The magnetization curve of the spin-(½, 3/2) Heisenberg cross-coupled ladder

Each cell n ∈ ℤ has spins aₙ and bₙ of lengths ½ and 3/2 (ħ = 1), and

H = H₀ − h Sᶻ_total, with H₀ = Σₙ [−aₙ·aₙ₊₁ − bₙ·bₙ₊₁ + 0.5 aₙ·bₙ + 2 (aₙ·bₙ₊₁ + bₙ·aₙ₊₁)].

Bound M, the ground state's Sᶻ per cell, for h ≥ 0.

Bounds on energies, M and h are rounded outwards (lower ones down, upper ones up). Widths come from the printed bounds.

Let e(h) be the ground-state energy per cell. At h = 5.25, the translates of

K = 0.1 a₁·a₂ − 1.1 a₂·a₃ − b₁·b₂ − 0.4 a₁·b₁ + 0.9 a₂·b₂ + 2 a₁·b₂ − 0.2 b₁·a₂ + 2.2 b₂·a₃ − 2.3 aᶻ₁ − 0.95 aᶻ₂ − 2 aᶻ₃ + 0.9 bᶻ₁ − 6.15 bᶻ₂

add up to H. The lowest sectors of K begin at −11.887 for total Sᶻ = −½ (26 states), −11.9931 for ½ (26), −11.982 for 3/2 (20) and −11.973 for 5/2 (12). So e(5.25) ≥ −11.994.

Below, L ≤ e comes in the same way from clusters of up to eight spins, with optimized weights. These are separate certificates, which are not printed, and L(5.25) = −11.86 improves on the bound from K. A matrix-product state with ⟨H₀⟩ ≤ ε and magnetization m (both rounded safely) gives e ≤ U = ε − hm, rounded up. Reversing all spins shows that M ≥ 0 for h > 0. A ground state at h is a trial state at h′, so (h′ − h)M ≤ U(h) − L(h′), and the best h′ on each side gives the last column. A cluster certificate proves M = 2 for h > 9.001.

h | ε | m | U | L | proved M
0 | −6.5464 | 1 | −6.5464 | −6.631 | within ±1.02
0.75 | −6.5464 | 1 | −7.2964 | −7.359 | 0.88 to 1.02
1.5 | −6.5464 | 1 | −8.0464 | −8.108 | 0.943 to 1.017
2.25 | −6.5464 | 1 | −8.7964 | −8.858 | 0.962 to 1.022
3 | −6.5464 | 1 | −9.5464 | −9.608 | 0.972 to 1.029
3.75 | −6.5464 | 1 | −10.2964 | −10.359 | 0.979 to 1.043
4.5 | −6.5464 | 1 | −11.0464 | −11.109 | 0.983 to 1.068
5.25 | −6.5464 | 1 | −11.7964 | −11.86 | 0.98 to 1.14
6 | −5.8231 | 1.1246 | −12.5707 | −12.647 | 0.99 to 1.35
6.75 | −4.6043 | 1.3159 | −13.4866 | −13.578 | 1.11 to 1.54
7.5 | −3.2338 | 1.5082 | −14.5453 | −14.641 | 1.28 to 1.70
8.25 | −1.62 | 1.713 | −15.7522 | −15.813 | 1.48 to 1.84
9 | 0.87501 | 2 | −17.12499 | −17.12501 | 1.74 to 2
9.75 | 0.875 | 2 | −18.625 | −18.625 | 2

The trial energy −6.5464 − h exceeds L(0) by at most 0.0846 and L(5.25) by at most 0.0636, so 1 − 0.0846/h ≤ M ≤ 1 + 0.0636/(5.25 − h) in between. For 1.3125 ≤ h ≤ 3.9375, this keeps M within 0.93 to 1.05, where 1 is 1/2 of saturation. The trial state at h = 0 has, averaged over n, ⟨aᶻₙ⟩ = −0.415, ⟨bᶻₙ⟩ = 1.415, ⟨aₙ·aₙ₊₁⟩ = 0.224, ⟨bₙ·bₙ₊₁⟩ = 2.171, ⟨aₙ·bₙ⟩ = −0.792, ⟨aₙ·bₙ₊₁⟩ = −0.939 and ⟨bₙ·aₙ₊₁⟩ = −0.939.

At h = 3, the rows 0.75 and 5.25 give (−7.359 + 9.5464)/2.25 ≤ M ≤ (−9.5464 + 11.86)/2.25. That interval depends on the cluster (a run of sites in the order a₁, b₁, a₂, …) as follows.

best of up to three clusters of each length, by the sum of both L | L(0.75) | L(5.25) | M(3) | width, as a part of saturation | time
a₁…b₂ | −8.127 | −12.627 | 0.63 to 1.37 | 37% | 0.05 s
b₁…b₃ | −7.492 | −12.301 | 0.91 to 1.23 | 16% | 0.1 s
b₁…a₄ | −7.465 | −11.967 | 0.92 to 1.08 | 8.0% | 0.4 s
b₁…b₄ | −7.36 | −11.92 | 0.971 to 1.055 | 4.2% | 2 s
first table (up to 8 spins) | −7.359 | −11.86 | 0.972 to 1.029 | 2.9% | 4 s

The rounded table can't prove an exactly flat plateau, but it limits how wide one can be. A state of magnetization M has ⟨H₀⟩ ≥ L + hM for every row of the first table. To be a ground state it must lie at or below every trial energy, which is possible only between the fields listed here for chosen values of M.

M | ⟨H₀⟩ ≥ | lowest h | highest h
0 | −6.631 | 0 | (−6.5464 + 6.631)/1 ≤ 0.09
1 | −6.608 | 0 | (−5.8231 + 6.608)/(1.1246 − 1) ≤ 6.30